Lower bounds from spin-reflection positivity for a C₁₂H₁₂ hydrocarbon with one hexagon in the Pariser–Parr–Pople model

The molecule is C₁₂H₁₂, with the SMILES C=CC=C1C=CC=CC1=CC=C. Its 12 carbons, numbered in that order, have one π orbital each, and the 12 bonds are 1–2–…–12 and 4–9. The Hamiltonian is H = −Σ tᵢⱼhᵢⱼ + U Σ nᵢ↑nᵢ↓ + Σ Vᵢⱼ(nᵢ − 1)(nⱼ − 1), where hᵢⱼ = Σσ (c†ᵢσ cⱼσ + h.c.) hops along a bond. The hopping tᵢⱼ is 2.2 eV on 2–3, 4–5, 4–9, 6–7, 8–9 and 10–11, and 2.6 eV on the other bonds, with U = 11.26 eV. The geometry is idealized as flat, with bonds of 1.4 Å, regular rings, radial bonds from the rings and 120° angles in the chains; 1–2–3–4, 2–3–4–9, 4–9–10–11 and 9–10–11–12 are trans. The last sum has each pair of atoms once. At r Å apart, Vᵢⱼ is Ohno's form U/√(1 + (Ur/14.4)²) rounded to 0.01 eV, which at the shortest distances gives 7.59 eV at 1.40 Å, 5.25 eV at 2.425 Å and 4.68 eV at 2.80 Å.

E(M) is the lowest energy of this finite lattice model with 12 π electrons and Sᶻ = M, that is, with total spin at least M. We certify these energies and the spin gap.

Bounds are rounded outwards (lower ones down, upper ones up), unless marked ≈. Differences and percentages come from the printed numbers, and errors marked < are rounded up.

Atoms 1, 3, 5, 7, 9 and 11 form one sublattice, against six in the other, and we start from half the difference, M = 0. Exchange particles and holes for the down spins, with a sign on one sublattice. A state becomes a 924×924 matrix W, indexed by the occupations a of six up electrons and b of six down holes. H acts as L(W) = TW + WT + D∘W, where T is the spinless hopping, ∘ multiplies entries, and D(a, b) = ½Σᵢⱼ Vᵢⱼ(aᵢ − bᵢ)(aⱼ − bⱼ) with Vᵢᵢ = 11.26 eV. Moving one electron from atom 1 to 2 costs D = 11.26 − 7.59 = 3.67 eV. The matrix V has no eigenvalue below 1.65 eV, so the cross term −a·Vb is minus a Gram matrix.

Replacing a Hermitian W by |W| can't raise that term and changes no other, so some lowest state has W₀ ⪰ 0 (Lieb). If W ≻ 0 and L(W) ⪰ eW, then E(0) tr(W₀W) = tr(W₀L(W)) ≥ e tr(W₀W). This matrix form of Barta's bound needs only 924×924 factorizations for 853,776 amplitudes. The Hückel levels are ±5.343, ±3.863, ±3.668, ±2.513, ±2.432 and ±0.668 eV. W = 1 has L(W) = 2T, so the lowest six give e ≈ 2×(−18.487) = −36.974 eV. The best determinant found gives −24.74474 eV and a converged Lanczos vector −26.55389 eV. Errors below are measured from the latter, as shares of the correlation energy between the two, 1.80915 eV.

The matrix exp(−βT) is a projected spin-density-wave state, and multiplying its entries by exp(−gD), a Jastrow factor, keeps it positive (β and g are in 1/eV). With tr W² = 1 and δ = 10⁻⁷ added to the diagonal, the largest e and the Rayleigh quotient bracket E(0) (a dash is below −100):

β | g = 0 | g = 0.02 | g = 0.05 | g = 0.07 | g = 0.1
0.3 | [−34.8, −23.7] | [−29.0, −23.4] | [−28.5, −22.7] | [−28.8, −22.1] | [−29.4, −21.0]
0.5 | [–, −25.2] | [−73, −25.5] | [−30.3, −25.64] | [−27.53, −25.4] | [−28.2, −25.0]
0.7 | [–, −25.1] | [–, −25.69] | [−46, −26.15] | [−29.9, −26.24] | [−28.3, −26.06]
1.5 | [–, −24.5] | [–, −25.3] | [−76, −26.03] | [−59, −26.29] | [−46, −26.38]
3 | [–, −24.3] | [–, −25.1] | [–, −25.88] | [–, −26.17] | [–, −26.29]
10 | [–, −24.2] | [–, −25.0] | [–, −25.85] | [–, −26.14] | [–, −26.27]

The best lower bound here, at β = 0.5 and g = 0.07, errs by 54%, and the best upper bound, at β = 1.5 and g = 0.1, by 9.6%. The latter state's own lower bound is worse than that of W = 1. Lanczos vectors grown from W = 1 needn't be positive, so δ is tuned for their lower bounds.

steps | least eigenvalue of W | δ | E(0) ≥ | error | E(0) ≤ | error
4 | −0.04 | 0.1 | −31.71 | 285% | −20.350 | 343%
8 | −0.01 | 0.1 | −28.08 | 84% | −25.897 | 36%
12 | −0.004 | 0.1 | −29.71 | 174% | −26.503 | 2.8%
16 | −8×10⁻⁴ | 0.01 | −28.60 | 113% | −26.5489 | 0.28%
24 | −4×10⁻⁵ | 3×10⁻⁴ | −26.646 | 5.1% | −26.55388 | 0.00055%
32 | −10⁻⁶ | 10⁻⁵ | −26.5580 | 0.23% | −26.55389 | <0.0006%

After 80 Lanczos steps, W's eigenvalues begin 0.899, 0.264, 0.164, 0.152 and 0.137, and 24 of the 924 are below 10⁻⁷. With δ = 10⁻⁷ it proves −26.55392 ≤ E(0) ≤ −26.55389 eV, in 6.2 s. Other sectors go the same way.

M | size of W | free electrons | E(M) ≥ | E(M) ≤ | E(M) − E(M − 1)
0 | 924 | −36.974 | −26.5540 | −26.5538 | –
1 | 792 | −35.638 | −25.4428 | −25.4427 | [1.1110, 1.1113]
2 | 495 | −30.774 | −21.6810 | −21.6809 | [3.7617, 3.7619]
3 | 220 | −25.748 | −17.5787 | −17.5786 | [4.1022, 4.1024]
4 | 66 | −18.412 | −12.4894 | −12.4893 | [5.0892, 5.0894]
5 | 12 | −10.686 | −7.1148 | −7.1147 | [5.3745, 5.3747]
6 | 1 | 0.000 | 0.0000 | 0.0000 | [7.1147, 7.1148]

So the ground state is a singlet, and the lowest state of higher spin is 1.1110 to 1.1113 eV above it, against 1.336 eV for free electrons.